Temple's inequality for a Hulthén potential with exponential terms

(a) A particle in three dimensions has H = −∇² + V with V = −1/(e^r − 1) − 16e^(−r) + e^(−2r) (ħ²/2m = 1). E₀ is its lowest energy. Enclose E₀ from the mean and variance of H in simple states, with a proved bound on the next level.
(b) As in (a), with V = −1/(e^r − 1) − 16e^(−r) + 4e^(−2r).

Bounds are rounded outwards (lower ones down, upper ones up), ρ is rounded down, and energy variances are rounded up. Gaps and percentages come from the rounded numbers as printed.

(a) The ground state has no node, so work among s states. On u = rψ, with u(0) = 0, H acts as −u″ + Vu. Put z = 1 − e^(−r) ∈ (0, 1), so that z′ = 1 − z and V = −1/z − 14 + 14z + z².

Let E₁ be the bottom of the rest of the spectrum in this sector. The Hulthén potential V₀ = −7/z has levels eₙ = −(7 + (n + 1)²)²/(2n + 2)² while (n + 1)² < 7, and a continuum from −7. Since
  z(V − V₀ − 14/3) = 6 − 56z/3 + 14z² + z³ = (z − 2/3)²(28/3 + z) + 6(z − 5/9)² ≥ 0
min–max gives E₁ ≥ −121/16 + 14/3 = −139/48.

If E₁ ≥ ρ, then (H − E₀)(H − ρ) ≥ 0, so a state of mean energy η < ρ and variance σ² gives Temple's bounds η − σ²/(ρ − η) ≤ E₀ ≤ η. Take ρ = −29/10.

For u = φ = z e^(−r), (H + 18)u = (2/z + 14z + z²)φ. Averaging over the normalized φ², ⟨zⁿ⁺¹⟩/⟨zⁿ⟩ = (n + 3)/(n + 5), so ⟨1/z²⟩ = 6, ⟨1/z⟩ = 2, ⟨z⟩ = 3/5, ⟨z²⟩ = 2/5, ⟨z³⟩ = 2/7 and ⟨z⁴⟩ = 3/14. Then
  (u, (H + 18)u) = ⟨2/z + 14z + z²⟩ = 4 + 42/5 + 2/5 = 64/5
  ‖(H + 18)u‖² = ⟨4/z² + 56 + 4z + 196z² + 28z³ + z⁴⟩ = 24 + 56 + 12/5 + 392/5 + 8 + 3/14 = 11831/70
so η = −18 + 64/5 = −26/5 and σ² = 11831/70 − (64/5)² = 1811/350. Thus E₀ ≥ −26/5 − (1811/350)/(−29/10 + 26/5) = −5997/805 > −7.45.

So −7.45 ≤ E₀ ≤ −5.20, a gap of 39% of the binding energy. Numerically (uncertified) E₀ ≈ −5.697. On the same scale the lower bound misses it by 31%, and the upper by 8.7%. Weinstein's η − σ, which is first order in σ, gives only E₀ ≥ −7.48 for this state.

(b) Put z = 1 − e^(−r) ∈ (0, 1), so that z′ = 1 − z and V = −1/z − 11 + 8z + 4z².

The Hulthén potential V₀ = −7/z has levels eₙ = −(7 + (n + 1)²)²/(2n + 2)² while (n + 1)² < 7, and a continuum from −7. Since
  z(V − V₀ − 5) = 6 − 16z + 8z² + 4z³ = (z − 2/3)²(40/3 + 4z) + 2/27 ≥ 0
min–max gives E₁ ≥ −121/16 + 5 = −41/16.

Take ρ = −41/16.

For u = φ = z e^(−r), (H + 15)u = (2/z + 8z + 4z²)φ. Averaging over the normalized φ², ⟨zⁿ⁺¹⟩/⟨zⁿ⟩ = (n + 3)/(n + 5), so ⟨1/z²⟩ = 6, ⟨1/z⟩ = 2, ⟨z⟩ = 3/5, ⟨z²⟩ = 2/5, ⟨z³⟩ = 2/7 and ⟨z⁴⟩ = 3/14. Then
  (u, (H + 15)u) = ⟨2/z + 8z + 4z²⟩ = 4 + 24/5 + 8/5 = 52/5
  ‖(H + 15)u‖² = ⟨4/z² + 32 + 16z + 64z² + 64z³ + 16z⁴⟩ = 24 + 32 + 48/5 + 128/5 + 128/7 + 24/7 = 3952/35
so η = −15 + 52/5 = −23/5 and σ² = 3952/35 − (52/5)² = 832/175. Thus E₀ ≥ −23/5 − (832/175)/(−41/16 + 23/5) = −7911/1141 > −6.9334.

For u = (1 + 3z/2)φ with φ = z e^(−3r/2), (H + 5)u = (17/4 − 155z/8 + 16z² + 6z³)φ. Averaging over the normalized φ², ⟨zⁿ⁺¹⟩/⟨zⁿ⟩ = (n + 3)/(n + 6), so ⟨z⟩ = 1/2, ⟨z²⟩ = 2/7, ⟨z³⟩ = 5/28, ⟨z⁴⟩ = 5/42, ⟨z⁵⟩ = 1/12 and ⟨z⁶⟩ = 2/33. Then
  ‖u‖² = ⟨1 + 3z + 9z²/4⟩ = 1 + 3/2 + 9/14 = 22/7
  (u, (H + 5)u) = ⟨17/4 − 13z − 209z²/16 + 30z³ + 9z⁴⟩ = 17/4 − 13/2 − 209/56 + 75/14 + 15/14 = 25/56
  ‖(H + 5)u‖² = ⟨289/16 − 2635z/16 + 32729z²/64 − 569z³ + 47z⁴/2 + 192z⁵ + 36z⁶⟩ = 289/16 − 2635/32 + 32729/224 − 2845/28 + 235/84 + 16 + 24/11 = 635/528
so η = −5 + (25/56)/(22/7) = −855/176 and σ² = (635/528)/(22/7) − (25/176)² < 0.363. Thus E₀ ≥ −855/176 − 0.363/(−41/16 + 855/176) > −5.0161.

For u = (1 + 2z + 13z²/6)φ with φ = z e^(−2r), (H + 5)u = (−2 + 61z/3 − 283z²/6 + 76z³/3 + 26z⁴/3)φ. Averaging over the normalized φ², ⟨zⁿ⁺¹⟩/⟨zⁿ⟩ = (n + 3)/(n + 7), so ⟨z⟩ = 3/7, ⟨z²⟩ = 3/14, ⟨z³⟩ = 5/42, ⟨z⁴⟩ = 1/14, ⟨z⁵⟩ = 1/22, ⟨z⁶⟩ = 1/33, ⟨z⁷⟩ = 3/143 and ⟨z⁸⟩ = 15/1001. Then
  ‖u‖² = ⟨1 + 4z + 25z²/3 + 26z³/3 + 169z⁴/36⟩ = 1 + 12/7 + 25/14 + 65/63 + 169/504 = 2957/504
  (u, (H + 5)u) = ⟨−2 + 49z/3 − 65z²/6 − 449z³/18 − 1543z⁴/36 + 650z⁵/9 + 169z⁶/9⟩ = −2 + 7 − 65/28 − 2245/756 − 1543/504 + 325/99 + 169/297 = 755/1512
  ‖(H + 5)u‖² = ⟨4 − 244z/3 + 5419z²/9 − 18175z³/9 + 12881z⁴/4 − 6112z⁵/3 − 1582z⁶/9 + 3952z⁷/9 + 676z⁸/9⟩ = 4 − 244/7 + 5419/42 − 90875/378 + 12881/56 − 3056/33 − 1582/297 + 304/33 + 260/231 = 995/5544
so η = −5 + (755/1512)/(2957/504) = −43600/8871 and σ² = (995/5544)/(2957/504) − (755/8871)² < 0.0234. Thus E₀ ≥ −43600/8871 − 0.0234/(−41/16 + 43600/8871) > −4.9249.

So −4.9249 ≤ E₀ ≤ −4.9148, a gap of 0.21% of the binding energy. Numerically (uncertified) E₀ ≈ −4.91644. On the same scale the lower bounds −6.9334, −5.0161 and −4.9249 miss it by 41%, 2.0% and 0.17%, and the upper bounds −4.6000, −4.8579 and −4.9148 by 6.4%, 1.2% and 0.033%. Weinstein's η − σ, which is first order in σ, gives only E₀ ≥ −5.0679 for the last state.